Cutting a C₁₄H₁₄ non-Kekulé diradical with one hexagon into fragments: lower bounds in the extended Hubbard model

The molecule is C₁₄H₁₄, with the SMILES [CH2]C(=C)c1c([CH2])cccc1C=CC=C. Its 14 carbons, numbered in that order, have one π orbital each, and the 14 bonds are 1–2–3, 4–5–6, 7–8–…–14, 2–4, 4–10 and 5–7. The Hamiltonian is H = −t Σ hᵢⱼ + U Σ nᵢ↑nᵢ↓ + V Σ (nᵢ − 1)(nⱼ − 1), where hᵢⱼ = Σσ (c†ᵢσ cⱼσ + h.c.) hops along a bond. Here t = 1, U = 4 and V = 1.5 on the bonds, so energies are in units of t.

We bound E₀, the lowest energy of this finite lattice model with 14 π electrons, using interacting pieces of at most six atoms.

Bounds are rounded outwards (lower ones down, upper ones up, after a tiny safety margin that can shift even round values). Gaps and percentages come from the printed numbers.

From above, the best determinant found, with Sᶻ = 1, gives −8.876 and a matrix-product state of bond dimension 200 gives E₀ ≤ −10.071, with a hopping energy of −15.0. For a lower bound, put xᵢ = nᵢ − 1 and qᵢ = xᵢ²/2. Since Σxᵢ = 0, the on-site terms equal 4Σqᵢ. If H is cut into pieces, E₀ is at least the sum of their lowest eigenvalues, each taken over all electron numbers N and spins S (Anderson's bound).

Start with the bonds. Each term is shared equally among those of the 14 pieces that contain it. Like pieces share a row.

piece | how many | N, S | energy ≥
−h₁₂ + 4q₁ + (4/3)q₂ + (3/2)x₁x₂ | 3 | 2, 0 | −1.5001
−h₂₄ + (4/3)(q₂ + q₄) + (3/2)x₂x₄ | 3 | 2, 0 | −2.0851
−h₅₇ + (4/3)q₅ + 2q₇ + (3/2)x₅x₇ | 3 | 2, 0 | −1.9185
−h₇₈ + 2(q₇ + q₈) + (3/2)x₇x₈ | 4 | 2, 0 | −1.7656
−h₁₃,₁₄ + 2q₁₃ + 4q₁₄ + (3/2)x₁₃x₁₄ | 1 | 2, 0 | −1.3861

So E₀ ≥ −3×1.5001 − 3×2.0851 − 3×1.9185 − 4×1.7656 − 1.3861 = −24.9596. The pieces' ground states disagree: ⟨q₂⟩ is 0.180 in {1, 2} but 0.260 in {2, 4} (the symmetry-averaged trial state has 0.168). Moving a little of a term to the piece where it contributes the higher energy raises the sum.

The next table tunes the shares, then adds a free-electron piece that spans the whole graph (its minimum is −Σ|one-electron levels|), and then lets overlapping pieces trade terms Sᵢ·Sⱼ, xᵢxⱼ and longer hops that cancel in the sum. A piece that lies inside a larger one is dropped. A linking piece is a bond that those rings miss, with its neighbours if that makes at most six.

pieces | how many | atoms in each | equal | tuned | free piece | trades | gap/hopping energy | seconds
bonds | 14 | 2 | −24.96 | −24.72 | −15.83 | −15.83 | 38% | 2.3
stars (an atom and its neighbours) | 10 | 3–4 | −13.57 | −11.58 | −11.58 | −11.52 | 9.7% | 3.3
connected triples | 18 | 3 | −15.44 | −13.69 | −12.87 | −12.76 | 18% | 6.5
hexagons with linking pieces | 6 | 4–6 | −12.99 | −11.01 | −11.01 | −10.84 | 5.1% | 17
connected sets of four | 26 | 4 | −15.92 | −11.39 | −11.39 | −11.10 | 6.9% | 22
bonds with all their neighbours | 10 | 4–6 | −13.78 | −11.16 | −11.16 | −10.78 | 4.7% | 25

For the bonds with all their neighbours, the three steps remove 71%, 0% and 10% of the equal shares' gap.

Here is a whole certificate on the hexagons with linking pieces, with the shares from the column “tuned” rounded. A piece's slack is its mean in the trial state less its bound.

piece | copies | N, S | energy ≥ | slack
−(h₁₂ + h₂₃ + h₂₄) − 0.4(h₄₅ + h₄,₁₀) + 4(q₁ + q₂ + q₃) + 3.5q₄ + 0.2q₅ + 0.1q₁₀ + 1.5(x₁x₂ + x₂x₃ + x₂x₄) + 0.6(x₄x₅ + x₄x₁₀) | 1 | 6, 0 | −2.678 | 0.204
−0.6h₄₅ − h₅₆ − 0.7h₅₇ + 0.1q₄ + 3.7q₅ + 4q₆ + 0.3q₇ + 0.9x₄x₅ + 1.5x₅x₆ + 0.8x₅x₇ | 1 | 3, 1/2 or 5, 1/2 | −1.845 | 0.175
−0.3h₅₇ − (h₇₈ + h₈₉) − 0.4h₉,₁₀ + 0.1(q₅ + q₁₀) + 3.7q₇ + 4q₈ + 3.6q₉ + 0.7x₅x₇ + 1.5(x₇x₈ + x₈x₉) + 0.6x₉x₁₀ | 1 | 4, 0 or 6, 0 | −2.141 | 0.142
−0.6(h₄,₁₀ + h₉,₁₀) − h₁₀,₁₁ − 0.5h₁₁,₁₂ + 0.4(q₄ + q₉) + 3.8q₁₀ + 4.1q₁₁ + 0.7q₁₂ + 0.9(x₄x₁₀ + x₉x₁₀) + 1.3x₁₀x₁₁ + x₁₁x₁₂ | 1 | 5, 1/2 | −2.176 | 0.343
−0.1(h₁₁,₁₂ + h₁₂,₁₃) + 0.5q₁₁ + 0.3q₁₂ + 0.1q₁₃ + 0.2(x₁₀x₁₁ + x₁₁x₁₂) | 1 | 3, 1/2 or 5, 1/2 | −0.210 | 0.060
−0.4h₁₁,₁₂ − 0.9h₁₂,₁₃ − h₁₃,₁₄ − 0.6q₁₁ + 3q₁₂ + 3.9q₁₃ + 4q₁₄ + 0.3x₁₁x₁₂ + 1.5(x₁₂x₁₃ + x₁₃x₁₄) | 1 | 4, 0 | −2.014 | 0.069

So E₀ ≥ −2.678 − 1.845 − 2.141 − 2.176 − 0.210 − 2.014 = −11.064. The slacks add up to 0.993, which is this certificate's gap, and 35% of that lies in the piece on {4, 9, 10, 11, 12}. The best entry in the table of all the cuts gives −10.78 ≤ E₀ ≤ −10.071.